Euler–Rayleigh sums for a confined well on the line

(a) A particle on the line is kept in |x| < 1, with ψ = 0 at |x| = 1. It has H = p² − λv, with ħ = 1 and v = 2 − |x|. Enclose the coupling λ₁ above which it has a negative level. Also bound the next such coupling λ₂ with the same symmetry.
(b) As in (a), with v = 2 − x².
(c) As in (a), with v = 2 − |x|³.

Bounds are rounded outwards (lower ones down, upper ones up). Gaps and percentages come from the rounded numbers as printed.

(a) The lowest state f is even, so work on 0 < x < 1. The wall sets f(1) = 0. The regular solution of −f″ = λvf is Σ(−λ)ᵏfₖ, with f₀ = 1, and each xⁿ in vfₖ puts xⁿ⁺²/((n + 1)(n + 2)) into fₖ₊₁. With cₖ = fₖ(1), Σ(−λ)ᵏcₖ is entire of order ½ and equals Π(1 − λ/λⱼ). Newton's identities give sₖ = Σλⱼ⁻ᵏ, and sₖ^(−1/k) < λ₁ < sₖ₋₁/sₖ.

Order 1:
  f₁ = x² − x³/6
  c₁ = 1 − 1/6 = 5/6
  s₁ = c₁ = 5/6
so λ₁ ≥ 1.2.

Order 2:
  f₂ = x⁴/6 − x⁵/15 + x⁶/180
  c₂ = 1/6 − 1/15 + 1/180 = 19/180
  s₂ = c₁s₁ − 2c₂ = 25/36 − 19/90 = 29/60
so λ₁ ≥ 1.4383 and λ₁ ≤ 1.7242.

Order 3:
  f₃ = x⁶/90 − x⁷/140 + x⁸/720 − x⁹/12960
  c₃ = 1/90 − 1/140 + 1/720 − 1/12960 = 479/90720
  s₃ = c₁s₂ − c₂s₁ + 3c₃ = 29/72 − 19/216 + 479/30240 = 1111/3360
so λ₁ ≥ 1.44613 and λ₁ ≤ 1.46175.

Order 4:
  f₄ = x⁸/2520 − x⁹/2835 + x¹⁰/9072 − x¹¹/71280 + x¹²/1710720
  c₄ = 1/2520 − 1/2835 + 1/9072 − 1/71280 + 1/1710720 = 241/1710720
  s₄ = c₁s₃ − c₂s₂ + c₃s₁ − 4c₄ = 1111/4032 − 551/10800 + 479/108864 − 241/427680 = 1139443/4989600
so λ₁ ≥ 1.446582 and λ₁ ≤ 1.447932.

So 1.446582 ≤ λ₁ ≤ 1.447932, a gap of 0.093% of λ₁ itself. Numerically (uncertified) λ₁ ≈ 1.4466173. On the same scale the lower bounds 1.200000, 1.438300, 1.446130 and 1.446582 miss it by 17%, 0.57%, 0.034% and 0.0024%, and the upper bounds 1.724200, 1.461750 and 1.447932 by 19%, 1.0% and 0.091%.

Removing the first term from s₂, which works best, gives λ₂ ≥ (29/60 − 1/1.447932²)^(−1/2) ≥ 12.5, against about 14.7 (uncertified).

(b) Order 1:
  f₁ = x² − x⁴/12
  c₁ = 1 − 1/12 = 11/12
  s₁ = c₁ = 11/12
so λ₁ ≥ 1.09.

Order 2:
  f₂ = x⁴/6 − 7x⁶/180 + x⁸/672
  c₂ = 1/6 − 7/180 + 1/672 = 1303/10080
  s₂ = c₁s₁ − 2c₂ = 121/144 − 1303/5040 = 733/1260
so λ₁ ≥ 1.311 and λ₁ ≤ 1.5758.

Order 3:
  f₃ = x⁶/90 − 11x⁸/2520 + 211x¹⁰/453600 − x¹²/88704
  c₃ = 1/90 − 11/2520 + 211/453600 − 1/88704 = 143699/19958400
  s₃ = c₁s₂ − c₂s₁ + 3c₃ = 8063/15120 − 14333/120960 + 143699/6652800 = 45361/103950
so λ₁ ≥ 1.3184 and λ₁ ≤ 1.33314.

So 1.31840 ≤ λ₁ ≤ 1.33314, a gap of 1.1% of λ₁ itself. Numerically (uncertified) λ₁ ≈ 1.318866. On the same scale the lower bounds 1.09000, 1.31100 and 1.31840 miss it by 17%, 0.60% and 0.035%, and the upper bounds 1.57580 and 1.33314 by 19% and 1.1%.

Removing the first term from s₂, which works best, gives λ₂ ≥ (733/1260 − 1/1.33314²)^(−1/2) ≥ 7.2, against about 13.2 (uncertified).

(c) Order 1:
  f₁ = x² − x⁵/20
  c₁ = 1 − 1/20 = 19/20
  s₁ = c₁ = 19/20
so λ₁ ≥ 1.052.

Order 2:
  f₂ = x⁴/6 − 11x⁷/420 + x¹⁰/1800
  c₂ = 1/6 − 11/420 + 1/1800 = 1777/12600
  s₂ = c₁s₁ − 2c₂ = 361/400 − 1777/6300 = 3127/5040
so λ₁ ≥ 1.2695 and λ₁ ≤ 1.5312.

Order 3:
  f₃ = x⁶/90 − 23x⁹/7560 + 43x¹²/207900 − x¹⁵/378000
  c₃ = 1/90 − 23/7560 + 43/207900 − 1/378000 = 34399/4158000
  s₃ = c₁s₂ − c₂s₁ + 3c₃ = 59413/100800 − 33763/252000 + 34399/1386000 = 106501/221760
so λ₁ ≥ 1.27695 and λ₁ ≤ 1.2919.

So 1.27695 ≤ λ₁ ≤ 1.29190, a gap of 1.2% of λ₁ itself. Numerically (uncertified) λ₁ ≈ 1.277442. On the same scale the lower bounds 1.05200, 1.26950 and 1.27695 miss it by 18%, 0.62% and 0.039%, and the upper bounds 1.53120 and 1.29190 by 20% and 1.1%.

Removing the first term from s₂, which works best, gives λ₂ ≥ (3127/5040 − 1/1.2919²)^(−1/2) ≥ 6.8, against about 12.4 (uncertified).